Ground-state bootstrap of coupled anharmonic modes

On the whole of ℝ², with ħ = 1, H = ½(p_x² + p_y²) + V and
  V = −0.5x² + 0.5x⁴ − 0.5y² + y⁴ − 0.1x²y² − 0.1xy².
Bound the ground energy E₀ on both sides.

Bounds, including derived ones, are rounded outwards (lower ones down, upper ones up). Widths, growth factors and percentages come from the printed numbers, and keep two significant digits.

The ground state is invariant under y → −y. The partial derivatives of V are
  V_x = 2x³ − 0.2xy² − 0.1y² − x
  V_y = −0.2x²y + 4y³ − 0.2xy − y
Stationarity, ⟨[H, O]⟩ = 0, gives
  O = xp_x: ⟨p_x²⟩ = 2⟨x⁴⟩ − 0.2⟨x²y²⟩ − 0.1⟨xy²⟩ − ⟨x²⟩
  O = yp_y: ⟨p_y²⟩ = −0.2⟨x²y²⟩ + 4⟨y⁴⟩ − 0.2⟨xy²⟩ − ⟨y²⟩
  O = p_x: 2⟨x³⟩ − 0.2⟨xy²⟩ − 0.1⟨y²⟩ − ⟨x⟩ = 0
So E₀ = ⟨ε⟩, with ε = 1.5x⁴ − 0.3x²y² + 3y⁴ − 0.25xy² − x² − y².

Every state has ⟨O†O⟩ ≥ 0, and the ground state also has ⟨O†[H, O]⟩ ≥ 0, as O cannot lower its energy. For O = ∂_x + W, with a polynomial W, these are ⟨P⟩ ≥ 0 and ⟨N⟩ ≥ 0, where
  P = xV_x + W² − W_x, N = ½V_xx − 2WV_x + 0.5|∇W|², and likewise in the other variables.

From below:
  O = ∂_x + 0.7x − 0.2y²: P₁ = 2x⁴ − 0.2x²y² + 0.04y⁴ − 0.38xy² − 0.51x² − 0.7
  O = ∂_y + y: P₂ = −0.2x²y² + 4y⁴ − 0.2xy² − 1
  ε − 0.5P₁ − 0.5P₂ = 0.5x⁴ − 0.1x²y² + 0.98y⁴ + 0.04xy² − 0.745x² − y² + 0.85
This equals 0.23 + Σ vᵀGv, where the positive pivots of G's Gaussian elimination show that it is a sum of squares:
  v = (y², x², 1), G = [0.98, −0.065, −0.51; −0.065, 0.5, −0.3725; −0.51, −0.3725, 0.62], pivots ≈ 0.98, 0.50, 0.022
  v = (xy, y), G = [0.03, 0.02; 0.02, 0.02], pivots ≈ 0.030, 0.0067
Hence E₀ ≥ 0.23.

From above:
  O = ∂_x + 2.3x: N₃ = −9.2x⁴ + 0.92x²y² + 0.46xy² + 7.6x² − 0.1y² + 2.145
  O = ∂_y + 2.8y: N₄ = 1.12x²y² − 22.4y⁴ + 1.12xy² − 0.1x² + 11.6y² − 0.1x + 3.42
  −ε − 0.18N₃ − 0.16N₄ − 0.01V_x = 0.156x⁴ − 0.0448x²y² + 0.584y⁴ − 0.02x³ − 0.01xy² − 0.352x² − 0.837y² + 0.026x − 0.9333
This equals −1.5 + vᵀGv:
  v = (y², x², x, 1), G = [0.584, −0.0224, −0.005, −0.4185; −0.0224, 0.156, −0.01, −0.18; −0.005, −0.01, 0.008, 0.013; −0.4185, −0.18, 0.013, 0.5667], pivots ≈ 0.58, 0.16, 0.0073, 0.017
Hence E₀ ≤ 1.5.

Give weight 1 to x and y and weight 2 to each momentum. Both conditions, for all O up to a total weight, and stationarity, for products of two such O, form a semidefinite program in the moments. Its least and greatest ⟨H⟩ bound E₀, and its duals are checked exactly. The width between the bounds is relative to the zero-point energy, E₀ − min V ≈ 1.05.

constraints | free moments | lower | upper | width | seconds
⟨V⟩ with position moments only | 8 | −0.2228 | none | — | 0.02
weight 2, without ⟨O†[H, O]⟩ ≥ 0 | 7 | 0.284 | none | — | 0.03
weight 2 (8 operators) | 10 | 0.284 | 1.469 | 1.1 | 0.04
weight 3 (16 operators) | 20 | 0.8187 | 0.926 | 0.10 | 0.07
weight 4 (30 operators) | 30 | 0.827816 | 0.8308 | 0.0028 | 0.2
weight 5 (50 operators) | 48 | 0.82787336 | 0.8278822 | 8.4×10⁻⁶ | 0.7
weight 6 (80 operators) | 65 | 0.82787359 | 0.82787368 | 8.6×10⁻⁸ | 3

Trial states give E₀ ≤ 0.82816 (Hartree product) and E₀ ≤ 0.82787360 (44 oscillator states a variable). The bootstrap's upper bound passes the first at weight 5.

With constraints left out at weight 4, each bound's distance from the opposite end of the best interval, [0.82787359, 0.82787360], grows by the factor in brackets:

restriction | lower | upper
momenta appear in no product | 0.811 (×290) | 1.465 (×220)
no product of two momenta | 0.82737 (×8.7) | 0.8310 (×1.1)
⟨O†O⟩ only without momenta | 0.399 (×7400) | 1.060 (×79)
⟨O†[H, O]⟩ ≥ 0 only to weight 3, stationarity kept | 0.8187 (×160) | 0.926 (×34)
⟨O†O⟩ only to weight 3 | 0.8188 (×160) | 0.878 (×17)

The same constraints bound other means. The further columns are uncertified.

mean of | certified at weight 4 | a loose optimum at weight 2, without ⟨O†[H, O]⟩ ≥ 0 | Hartree product state
x | [0.0267, 0.0310] | 0.015 | 0.028
x² | [0.4542, 0.4596] | 0.77 | 0.46
y² | [0.3301, 0.3326] | 0.52 | 0.33
x²y² | [0.1515, 0.1552] | 0.40 | 0.15
x⁴ | [0.5338, 0.5373] | 0.59 | 0.54
p_x² | [0.5814, 0.5835] | 0.33 | 0.58

The covariance of x² and y² is in [−0.0014, 0.0053], which leaves its sign open. The variance of x is at least 0.453, so the dipole sum rule makes its polarizability at least 4 × 0.453² ≥ 0.820. A Gaussian with variances 0.42 and 0.31, centred at (0.02, 0), gives E₀ ≤ 0.8754, above the best upper bound by 4.5% of the zero-point energy.